Order of two Bloch levels at Γ in an orthorhombic lattice with space group Pba2

A particle in the infinite continuum has H = −∇² + V, with

V = 0.4 C₁ + 0.5 C₂ + 0.5 C₃ + 0.3 C₄
C₁ = cos z
C₂ = sin z
C₃ = cos x cos y cos z
C₄ = sin 2x sin y

The coordinates are the phases bᵢ·r of the cell's reciprocal basis, so ∇² = ∂x² + 0.75∂y² + 1.25∂z², with energies in units of ħ²b₁²/2m. Reciprocal vectors G = (h, j, l) have integer entries, and |G|² = h² + 0.75j² + 1.25l².

At Bloch vector k = (0, 0, 0), sector A is even under (x, y, z) → (−x, −y, z), and odd under (−x + π, y + π, z). Sector B is even under (x + π, −y + π, z), and odd under (−x, −y, z). Bound their lowest levels, E_A and E_B, and Δ = E_B − E_A.

Bounds are rounded outwards (lower ones down, upper ones up). Percentages, and bounds on Δ for this V, come from the printed numbers.

Term by term V ≥ −(0.4×1 + 0.5×1 + 0.5×1 + 0.3×1) = −1.7, and subdividing the cell proves V ≥ v = −1.06.

Sector A has symmetrized waves of kinetic energy 0.75, 1, 1.75, …, of which eleven are needed.

function | kinetic energy t | mean square
f₁ = cos y | 0.75 | 1/2
f₂ = cos y cos z | 2 | 1/4
f₃ = cos y sin z | 2 | 1/4
f₄ = cos x cos z | 2.25 | 1/4
f₅ = cos x cos 2y cos z | 5.25 | 1/8
f₆ = cos y cos 2z | 5.75 | 1/4
f₇ = cos y sin 2z | 5.75 | 1/4
f₈ = cos x sin 2z | 6 | 1/4
f₉ = sin 2x sin 2y | 7 | 1/4
f₁₀ = sin 2x sin 2y sin z | 8.25 | 1/8
f₁₁ = cos x cos 2y sin 2z | 9 | 1/8

C₁f₁ = f₂
C₂f₁ = f₃
C₃f₁ = (1/2) f₄ + (1/2) f₅
C₄f₁ = (1/2) f₉
Vf₁ = 0.4 f₂ + 0.5 f₃ + 0.25 f₄ + 0.25 f₅ + 0.15 f₉
C₁f₃ = (1/2) f₇
C₂f₃ = (1/2) f₁ − (1/2) f₆
C₃f₃ = (1/4) f₈ + (1/4) f₁₁
C₄f₃ = (1/2) f₁₀
Vf₃ = 0.25 f₁ − 0.25 f₆ + 0.2 f₇ + 0.125 f₈ + 0.15 f₁₀ + 0.125 f₁₁

So f₁ has energy θ = 0.75, and squared couplings (after normalization) w₂ = 0.4²/2 = 0.08, w₃ = 0.5²/2 = 0.125, w₄ = 0.25²/2 = 0.03125, w₅ = 0.25²/4 = 0.015625 and w₉ = 0.15²/2 = 0.01125. Orthogonal to f₁ and f₃, H ≥ t + v ≥ 1 − 1.06 = −0.06. So E = −0.061 is a lower bound if the Schur complement of H − E on f₁ and f₃ is nonnegative. Each other function lowers that by at most the product of its couplings over t + v − E, which leaves 1/2 × [[a, b], [b, c]], with
a = 0.811 − 0.08/1.001 − 0.03125/1.251 − 0.015625/4.251 − 0.01125/6.001 ≥ 0.7005
c = 1.0305 − 0.05125/4.751 − 0.0078125/5.001 − 0.005625/7.251 − (1/256)/8.001 ≥ 1.0168
b = 0.25
As a > 0 and ac ≥ b², E_A ≥ −0.061. From above, f₁ + u f₃ has energy (0.75 + 0.5 u + u²)/(1 + 0.5 u²), and u = −0.37 gives E_A ≤ 0.657.

Sector B starts at t = 0.75, 1.75, 2, …, of which eleven are needed.

function | t | mean square
g₁ = sin y | 0.75 | 1/2
g₂ = sin y sin z | 2 | 1/4
g₃ = sin y cos z | 2 | 1/4
g₄ = sin 2x | 4 | 1/2
g₅ = sin 2x sin z | 5.25 | 1/4
g₆ = cos x sin 2y cos z | 5.25 | 1/8
g₇ = sin y sin 2z | 5.75 | 1/4
g₈ = sin y cos 2z | 5.75 | 1/4
g₉ = sin 2x cos 2y | 7 | 1/4
g₁₀ = sin 2x cos 2y sin z | 8.25 | 1/8
g₁₁ = cos x sin 2y sin 2z | 9 | 1/8

C₁g₁ = g₃
C₂g₁ = g₂
C₃g₁ = (1/2) g₆
C₄g₁ = (1/2) g₄ − (1/2) g₉
Vg₁ = 0.5 g₂ + 0.4 g₃ + 0.15 g₄ + 0.25 g₆ − 0.15 g₉
C₁g₂ = (1/2) g₇
C₂g₂ = (1/2) g₁ − (1/2) g₈
C₃g₂ = (1/4) g₁₁
C₄g₂ = (1/2) g₅ − (1/2) g₁₀
Vg₂ = 0.25 g₁ + 0.15 g₅ + 0.2 g₇ − 0.25 g₈ − 0.15 g₁₀ + 0.125 g₁₁

Here θ = 0.75, and w₂ = 0.5²/2 = 0.125, w₃ = 0.4²/2 = 0.08, w₄ = 0.15² = 0.0225, w₆ = 0.25²/4 = 0.015625 and w₉ = 0.15²/2 = 0.01125. Keeping g₁ and g₂, with E = 0.477 below 1.75 − 1.06:
a = 0.273 − 0.08/0.463 − 0.0225/2.463 − 0.015625/3.713 − 0.01125/5.463 ≥ 0.0848
c = 0.7615 − 0.01125/3.713 − 0.05125/4.213 − 0.005625/6.713 − (1/256)/7.463 ≥ 0.7449
b = 0.25
As a > 0 and ac ≥ b², E_B ≥ 0.477. From above, g₁ + u g₂ has energy (0.75 + 0.5 u + u²)/(1 + 0.5 u²), and u = −0.37 gives E_B ≤ 0.657.

So far −0.18 ≤ Δ ≤ 0.718, which leaves the order open. Now let P project on a sector's n functions of least kinetic energy, listed above or not. Ritz's upper bound ignores the rest. Schur's lower bound keeps the couplings to them, but lowers V to −1.06 among them. Aronszajn's lowers W = V + 1.06 ≥ 0 to WP(PWP)⁻¹PW, and also bounds the second level, which Temple's inequality needs.

sector | n | Ritz (upper) | Schur | Aronszajn | Temple | (upper − best lower)/splitting | time
A | 1 | 0.75 | −0.07 | −0.07 | no bound | 3207% | 4 ms
A | 3 | 0.75 | 0.32 | 0.42 | no bound | 1291% | 4 ms
A | 7 | 0.573 | 0.561 | 0.562 | 0.394 | 43% | 4 ms
A | 19 | 0.5656 | 0.5632 | 0.5633 | 0.5156 | 9.0% | 8 ms
A | 43 | 0.563571 | 0.563554 | 0.563555 | 0.562919 | 0.063% | 10 ms
A | 95 | 0.56355614 | 0.56355598 | 0.56355598 | 0.56354452 | 0.00063% | 28 ms
B | 1 | 0.75 | 0.37 | 0.44 | no bound | 1212% | 4 ms
B | 4 | 0.604 | 0.585 | 0.585 | 0.533 | 74% | 4 ms
B | 9 | 0.5971 | 0.5871 | 0.5876 | 0.5562 | 37% | 5 ms
B | 20 | 0.5911 | 0.5888 | 0.5888 | 0.5784 | 9.0% | 6 ms
B | 47 | 0.5891312 | 0.5891265 | 0.5891266 | 0.5890634 | 0.018% | 11 ms
B | 108 | 0.58912691 | 0.58912682 | 0.58912682 | 0.58912516 | 0.00035% | 27 ms

Hence 0.02557068 ≤ Δ ≤ 0.02557093, and A is lower. Among all the levels at this k (uncertified), E_A is band 2 and E_B is band 3.

First-order perturbation theory gives Δ = 0, missing the splitting. Second order gives 0.75 − 0.205/1.25 − 0.03125/1.5 − 0.015625/4.5 − 0.01125/6.25 ≈ 0.5599 for A, which is provably too low, by about 14% of |Δ|. For B it gives 0.75 − 0.205/1.25 − 0.0225/3.25 − 0.015625/4.5 − 0.01125/6.25 ≈ 0.5738, which is provably too low, by about 60% of |Δ|.

With λV in place of V, the two unrounded second-order sums predict Δ ≈ 0.01391 λ².

λ | predicted | certified Δ
−1 | 0.0139 | [0.0255, 0.0256]
0.25 | 0.000869 | [0.000936, 0.000937]
0.5 | 0.00348 | [0.00446, 0.00447]
1 | 0.0139 | [0.0255, 0.0256]
2 | 0.0556 | [0.124, 0.125]
4 | 0.223 | [0.371, 0.372]